SU(2) electrons at fillings 1/3, 2/3 and 5/3 of graphene's N = 2 Landau level, with softened Coulomb repulsion

Electrons with two degenerate flavours on the infinite plane are confined to graphene's N = 2 Landau level, with ν particles per flux quantum. Lengths are in magnetic lengths ℓ, and energies in e²/ℓ. The Coulomb law is softened over a length 1.5. The pair potential is v(r) = 1/√(r² + 2.25), with transform v̂(k) = 2π exp(−1.5k)/k. The level's form factor is F = 1 − (3/4)x + (1/16)x², with x = k². We bound ε, the least interaction energy per particle less the uniform mean field, over all flavour states, in this projected model.

Bounds are rounded outwards: lower ones and their terms down, and upper ones (the trial states' energies) up. Gaps and percentages come from the printed numbers.

The guiding centres Rⱼ have a structure factor s = ⟨|Σⱼ exp(ik·Rⱼ)|²⟩/N ≥ 0, averaged over angles and without the mean density's peak. Write x = k² and [f] = ∫s f exp(−x/2) dx. A particle has on average aₘ = 2ν − 2(−1)ᵐ + [Lₘ] ≥ 0 partners of relative angular momentum m, with Laguerre's Lₘ(x). Swapping a pair's flavours gives −(−1)ᵐ, so the SU(2) generators' structure factor, also nonnegative, has moments [Lₘ]′ = 3 − (3/2)aₘ for even m and −3 + (1/2)aₘ for odd m. Pairs of holes can't be negative in number either, so aₘ ≥ 12 − 12/ν for odd m and 4 − 4/ν for even m. With U = (1 − (3/4)x + (1/16)x²)² v̂/(4π), ε = ε₀ + [U]/2, where ε₀ = −½∫U exp(−x/2) dx = −0.184754, rounded down. Since s ≥ 0, any W ≤ U has [W] ≤ [U], and any Y ≥ 0 has [Y] ≥ 0. A certificate is a W whose moment the constraints bound from below. Interval arithmetic proves each inequality for all x > 0.

ν = 1/3.
W = 0.002191L₀ + 0.001248L₂ + 0.001393L₃ + 0.000746L₄ + 0.000228L₅ = 0.005806 − 0.010799x + 0.012183x²/2 − 0.006657x³/6 + 0.001886x⁴/24 − 0.000228x⁵/120 ≤ U

x | 0.5 | 1 | 1.6 | 2.5 | 4 | 6.6 | 9.5 | 15.2
U | 0.1005 | 0.0109 | 0.0001 | 0.0069 | 0.0124 | 0.0062 | 0.0004 | 0.0060
W | 0.0018 | 0.0001 | 0.0001 | 0.0024 | 0.0072 | 0.0062 | −0.0052 | 0.0058

So [W] = 0.005128 − 0.011612ν + 0.002191a₀ + 0.001248a₂ + 0.001393a₃ + 0.000746a₄ + 0.000228a₅, and ε ≥ −0.18476 + 0.00062 = −0.18414.

ν = 2/3. No short certificate was found that gains much.

ν = 5/3. Use the same certificate.

So [W] ≥ 0.000251 + 0.002191(a₀ − 8/5) + 0.001248(a₂ − 8/5) + 0.001393(a₃ − 24/5) + 0.000746(a₄ − 8/5) + 0.000228(a₅ − 24/5), and ε ≥ −0.184754 + 0.000125 = −0.184629.

Upper bounds come from Hartree–Fock states with full flavours and one partly filled. Uniform occupation f of a flavour gives its particles fε₀.

State | ν = 1/3 | ν = 2/3 | ν = 5/3
uniform occupation | −0.0615 | −0.1231 | −0.16012
stripes | −0.1655 (period 5.8) | −0.1751 (period 5.8) | −0.18092 (period 5.8)
triangular Wigner crystal | −0.1713 | −0.1780 (of holes) | −0.18207 (of holes)
triangular crystal of 2-particle bubbles | −0.1730 | −0.1788 (of holes) | −0.18240 (of holes)
triangular crystal of 3-particle bubbles | −0.1651 | −0.1749 (of holes) | −0.18083 (of holes)
triangular crystal of 4-particle bubbles | −0.1506 | −0.1676 (of holes) | −0.17792 (of holes)

Optimized lower bounds follow, first from the pair constraints up to a given m, and last with one group of them left out.

Constraints | ν = 1/3 | ν = 2/3 | ν = 5/3 | Time
s ≥ 0 alone | −0.1848 | −0.1848 | −0.18476 | –
m ≤ 1 | −0.1848 | −0.1848 | −0.18476 | 0.05 s
m ≤ 3 | −0.1846 | −0.1848 | −0.18473 | 0.07 s
m ≤ 5 | −0.1842 | −0.1848 | −0.18463 | 0.1 s
m ≤ 7 | −0.1842 | −0.1848 | −0.18463 | 0.1 s
m ≤ 11 | −0.1841 | −0.1848 | −0.18463 | 0.2 s
m ≤ 15 | −0.1841 | −0.1848 | −0.18463 | 0.2 s
m ≤ 19 | −0.1841 | −0.1848 | −0.18463 | 0.5 s
m ≤ 19 without aₘ ≥ 0 | −0.1848 | −0.1848 | −0.18463 | –
m ≤ 19 without the flavour channel | −0.1841 | −0.1848 | −0.18463 | –
m ≤ 19 without hole pairs | – | – | −0.18476 | –

With gaps relative to the best trial energy:
At ν = 1/3, −0.1841 ≤ ε ≤ −0.1730 (6.4%); at maximal polarization, the pair constraints of the one partly filled flavour give no better bound.
At ν = 2/3, −0.1848 ≤ ε ≤ −0.1788 (3.4%); at maximal polarization, the pair constraints of the one partly filled flavour give ε ≥ −0.1845.
At ν = 5/3, −0.184629 ≤ ε ≤ −0.18240 (1.2%); at maximal polarization, the pair constraints of the one partly filled flavour give ε ≥ −0.18462.

The first amplitudes at the relaxations' optima are uncertified, and 0 means under 0.0005. They're left out for ν = 2/3.

m | 0 | 1 | 2 | 3 | 4 | 5 | 6 | 7
pseudopotential Vₘ | 0.345 | 0.305 | 0.278 | 0.254 | 0.232 | 0.214 | 0.198 | 0.185
ν = 1/3: aₘ with pair constraints | 0 | 0.84 | 0 | 0 | 0 | 0 | 0 | 5.39
in the best trial state | 0 | 1.04 | 0 | 0.38 | 0 | 1.08 | 0 | 1.63
ν = 5/3: aₘ with pair constraints | 1.60 | 4.97 | 1.60 | 4.80 | 1.60 | 4.80 | 1.60 | 5.88